The spectral gap from a supersymmetric partner

(a) On the line let W = x³ + (1/2)x|x| − 3x/2 and H₋ = −d²/dx² + W² − W′. Bound the gap Δ above its ground state.
(b) As in (a), with W = x³ + (1/2)x|x| − 2x.

Bounds are rounded outwards (lower ones down, upper ones up). Percentages come from the rounded numbers as printed.

(a) With Q = d/dx + W, H₋ = Q†Q annihilates the normalizable exp(−∫W). QQ† has the same spectrum without that zero, so Δ is the lowest level of H = QQ† = −d²/dx² + V, with V = W² + W′. V and its ground state are even, so only x > 0 is written. For x > 0, V = x⁶ + x⁵ − 11x⁴/4 − 3x³/2 + 21x²/4 + x − 3/2.

The Bakry–Émery bound Δ ≥ inf 2W′ says nothing, as 2W′ = 6x² + 2x − 3 gets down to about −3.0.

For real w(x), integrating ‖ψ′ + wψ‖² by parts gives H = A†A + U, with A = d/dx + w and U = V + w′ − w² (w(0) = 0 leaves no boundary term). As A†A ≥ 0, Δ ≥ inf U, and a number lies under U if the difference can be written with no negative term.

With w = ax, U = x⁶ + x⁵ − 11x⁴/4 − 3x³/2 + (21/4 − a²)x² + x + a − 3/2, and inf U is largest near a = 1.99. For w = 39x/20,
  w′ = 39/20 and w² = 1521x²/400
  U = x⁶ + x⁵ − 11x⁴/4 − 3x³/2 + 579x²/400 + x + 9/20
  U − 9/20 = x⁶ + x⁵ − 11x⁴/4 − 3x³/2 + 579x²/400 + x = x²(x − 11/10)²(x² + 16x/5 + 77/25) + (351/250)x(x − 5/6)² + 607x²/10000 + x/40 ≥ 0
so Δ ≥ 9/20 = 0.45.

With w = bx² + ax, U = x⁶ + x⁵ − (b² + 11/4)x⁴ − (2ab + 3/2)x³ + (21/4 − a²)x² + (2b + 1)x + a − 3/2, and inf U is largest near a = 2.20 and b = −0.534. For w = 11x/5 − 3x²/5,
  w′ = 11/5 − 6x/5 and w² = 9x⁴/25 − 66x³/25 + 121x²/25
  U = x⁶ + x⁵ − 311x⁴/100 + 57x³/50 + 41x²/100 − x/5 + 7/10
  U − 2/3 = (x − 3/4)²[(x − 1/4)²(x² + 3x + 128/135) + 3061x²/5400 + 577x/6480] + 77x³/1620 + 25x²/2304 ≥ 0
so Δ ≥ 2/3 > 0.666.

No orthogonality is needed for an upper bound on the partner. The state ψ = e^(−a²x²/2) has ⟨xⁿ⁺²⟩/⟨xⁿ⟩ = (n + 1)/(2a²) and ⟨x⟩ = 1/(√π·a), and kinetic energy a²/2. So ⟨H⟩ = a²/2 + 15/(8a⁶) + 2/(√π·a⁵) − 33/(16a⁴) − 3/(2√π·a³) + 21/(8a²) + 1/(√π·a) − 3/2, which has a minimum near a = 1.47, and a = 3/2 gives Δ ≤ 9/8 + 40/243 + 64/(243√π) − 11/27 − 4/(9√π) + 7/6 + 2/(3√π) − 3/2 < 0.823.

So 0.666 ≤ Δ ≤ 0.823, a gap of 19% of Δ itself. Numerically (uncertified) Δ ≈ 0.8116. On the same scale the lower bounds 0.450 and 0.666 miss it by 45% and 18%, and the upper by 1.4%.

(b) For x > 0, V = x⁶ + x⁵ − 15x⁴/4 − 2x³ + 7x² + x − 2.

The Bakry–Émery bound Δ ≥ inf 2W′ says nothing, as 2W′ = 6x² + 2x − 4 gets down to about −4.0.

With w = bx² + ax, U = x⁶ + x⁵ − (b² + 15/4)x⁴ − (2ab + 2)x³ + (7 − a²)x² + (2b + 1)x + a − 2, and inf U is largest near a = 2.43 and b = −0.770. For w = 39x/16 − 13x²/16,
  w′ = 39/16 − 13x/8 and w² = 169x⁴/256 − 507x³/128 + 1521x²/256
  U = x⁶ + x⁵ − 1129x⁴/256 + 251x³/128 + 271x²/256 − 5x/8 + 7/16
  U − 7/20 = (x − 1/4)²[x(x − 7/8)²(x + 13/4) + (307/256)(x − 1271/1228)² + 5983/628736] + 89x/4096 + 2167/327680 ≥ 0
so Δ ≥ 7/20 = 0.35.

The state ψ = e^(−a²x²/2) has ⟨xⁿ⁺²⟩/⟨xⁿ⟩ = (n + 1)/(2a²) and ⟨x⟩ = 1/(√π·a), and kinetic energy a²/2. So ⟨H⟩ = a²/2 + 15/(8a⁶) + 2/(√π·a⁵) − 45/(16a⁴) − 2/(√π·a³) + 7/(2a²) + 1/(√π·a) − 2, which has a minimum near a = 1.46, and a = 3/2 gives Δ ≤ 9/8 + 40/243 + 64/(243√π) − 5/9 − 16/(27√π) + 14/9 + 2/(3√π) − 2 < 0.480.

So 0.350 ≤ Δ ≤ 0.480, a gap of 28% of Δ itself. Numerically (uncertified) Δ ≈ 0.4694. On the same scale the lower bound misses it by 25%, and the upper by 2.3%.